Electron capture from N⁶⁺ (n = 4) into F⁸⁺ (n = 5)

An electron in ℝ³ has H = −½Δ − 9/r_A − 7/r_B in atomic units, with A and B fixed R apart. In ξ = (r_A+r_B)/R and η = (r_B−r_A)/R, the level 8kσ of FN¹⁵⁺ has axial angular momentum m = 0, no node in ξ and 7 nodes in η, and 9lσ has one more in η (the names are those of the united atom). How close do their energies E come for 17 ≤ R ≤ 27?

Bounds are rounded outwards (lower ones down, upper ones up). Percentages and the tables' bounds on the gap come from the printed numbers.

A's n = 5 parabolic state with n₁ = 0, n₂ = 4 has E ≈ −81/50 − 7/R − 70/(3R²) − 700/(9R³), and B's n = 4 state with n₂ = 3 has E ≈ −49/32 − 9/R − 162/(7R²) − 2808/(49R³). To order 1/R these uncertified curves meet at 2/(71/800) = 22.5, and with all their terms at 22.0. Their combinations have 4 + 3 = 7 or 8 nodes in η.

With E = −2p²/R², 2r_Ar_B(H−E) is the sum of X = −∂(ξ²−1)∂ + p²(ξ²−1) − 16Rξ on ξ > 1 and Y = −∂(1−η²)∂ + p²(1−η²) − 2Rη on |η| < 1. Both levels use X's lowest eigenvalue α, with Y's eighth or ninth β. Those never coincide, so 8kσ and 9lσ can't cross. As α + β grows with p and vanishes at a level, the level is above a trial energy exactly when α + β > 0 there. On Laguerre and Legendre series, X and Y are diagonal plus a sum of squares. Dropping the squares beyond a cut gives exact floors under α and β, and zeroing the coefficients beyond it gives ceilings.
At R = 21.80505 and p = 21.80505, 8kσ has α ≤ −312.92455 and β ≤ 312.92453, so α + β ≤ −0.00002, and 9lσ has α ≥ −312.92456 and β ≥ 312.92461, so α + β ≥ 0.00005. In Y, 475.5(1−η²) − 43.61η crests at η = −0.05 with the value 476.5, 163.6 above 8kσ's β ≈ 312.9, so the electron has to tunnel from B to A.

At 21.80505, cuts at N Laguerre and L Legendre terms give:
N | L | 8kσ | 9lσ | apart by at least | time
2 | 23 | [−2.013, −1.999] | [−2.007, −1.998] | overlap | 10 ms
3 | 26 | [−2.00015, −1.99999] | [−2.00002, −1.99997] | overlap | 10 ms
3 | 29 | [−2.000017, −1.999999] | [−2.000015, −1.999998] | overlap | 10 ms
4 | 29 | [−2.0000013, −2.0000002] | [−1.9999997, −1.9999993] | 0.0000005 | 10 ms
4 | 32 | [−2.000000374, −2.000000335] | [−1.999999434, −1.999999395] | 0.000000901 | 10 ms
5 | 32 | [−2.000000340, −2.000000337] | [−1.999999401, −1.999999397] | 0.000000936 | 10 ms

From 17 to 27 the two trade places. The last column has each one's probability (uncertified) of being on B's side of the crest in Y's potential.
R | 8kσ | 9lσ | gap ≤ | on B
17 | [−2.159, −2.158] | [−2.137, −2.136] | 0.023 | >0.99, <0.01
21.8045 | [−2.0000135, −2.0000134] | [−2.0000112, −2.0000111] | 2.4×10⁻⁶ | 0.95, 0.05
21.8048 | [−2.0000062, −2.0000061] | [−2.0000049, −2.0000048] | 1.4×10⁻⁶ | 0.85, 0.15
21.80505 | [−2.0000003378, −2.0000003377] | [−1.9999993977, −1.9999993976] | 9.41×10⁻⁷ | 0.49, 0.51
21.8053 | [−1.9999949, −1.9999948] | [−1.9999936, −1.9999935] | 1.4×10⁻⁶ | 0.14, 0.86
21.8057 | [−1.9999865, −1.9999864] | [−1.9999839, −1.9999838] | 2.7×10⁻⁶ | 0.03, 0.97
27 | [−1.917, −1.916] | [−1.900, −1.899] | 0.018 | <0.01, >0.99

A table says nothing between its rows, but the product RE falls as R grows, by the virial theorem. So on a stretch [x, y] the gap is at least (y × 9lσ's floor at y − x × 8kσ's ceiling at x)/y. For instance,
on [26.78, 27], (26.78×1.918 − 27×1.9)/27 ≥ 0.00237;
on [26.57, 26.78], (26.57×1.921 − 26.78×1.904)/26.78 ≥ 0.00193;
on [26.37, 26.57], (26.37×1.924 − 26.57×1.907)/26.57 ≥ 0.00251;
on [21.8050521, 21.8050572], (21.8050521×2.00000029 − 21.8050572×1.99999924)/21.8050572 ≥ 5.82×10⁻⁷;
on [21.8050471, 21.8050521], (21.8050471×2.0000004 − 21.8050521×1.99999935)/21.8050521 ≥ 5.91×10⁻⁷;
on [21.8050421, 21.8050471], (21.8050421×2.00000051 − 21.8050471×1.99999947)/21.8050471 ≥ 5.81×10⁻⁷;
on [17.2, 17.39], (17.2×2.149 − 17.39×2.122)/17.39 ≥ 0.00352;
on [17, 17.2], (17×2.158 − 17.2×2.129)/17.2 ≥ 0.00390.
557 stretches prove a gap of at least 5.00×10⁻⁷, 766 stretches (13 s) prove 8.50×10⁻⁷, and 1263 stretches (22 s) prove 9.25×10⁻⁷. So the least gap is in [9.25×10⁻⁷, 9.41×10⁻⁷], which fixes it to 1.7%; its top end is 6.1×10⁻⁵% of N⁶⁺'s n = 4 binding energy.

The slopes of the two series differ by 2/R² − 0.381/R³ − 61.4/R⁴ = 0.00390 at R = 21.8. With that, Landau–Zener theory (no bound) gives even odds of capture in one passage at the radial speed π(9.41×10⁻⁷)²/(2 ln 2 × 0.00390) = 5.1×10⁻¹⁰.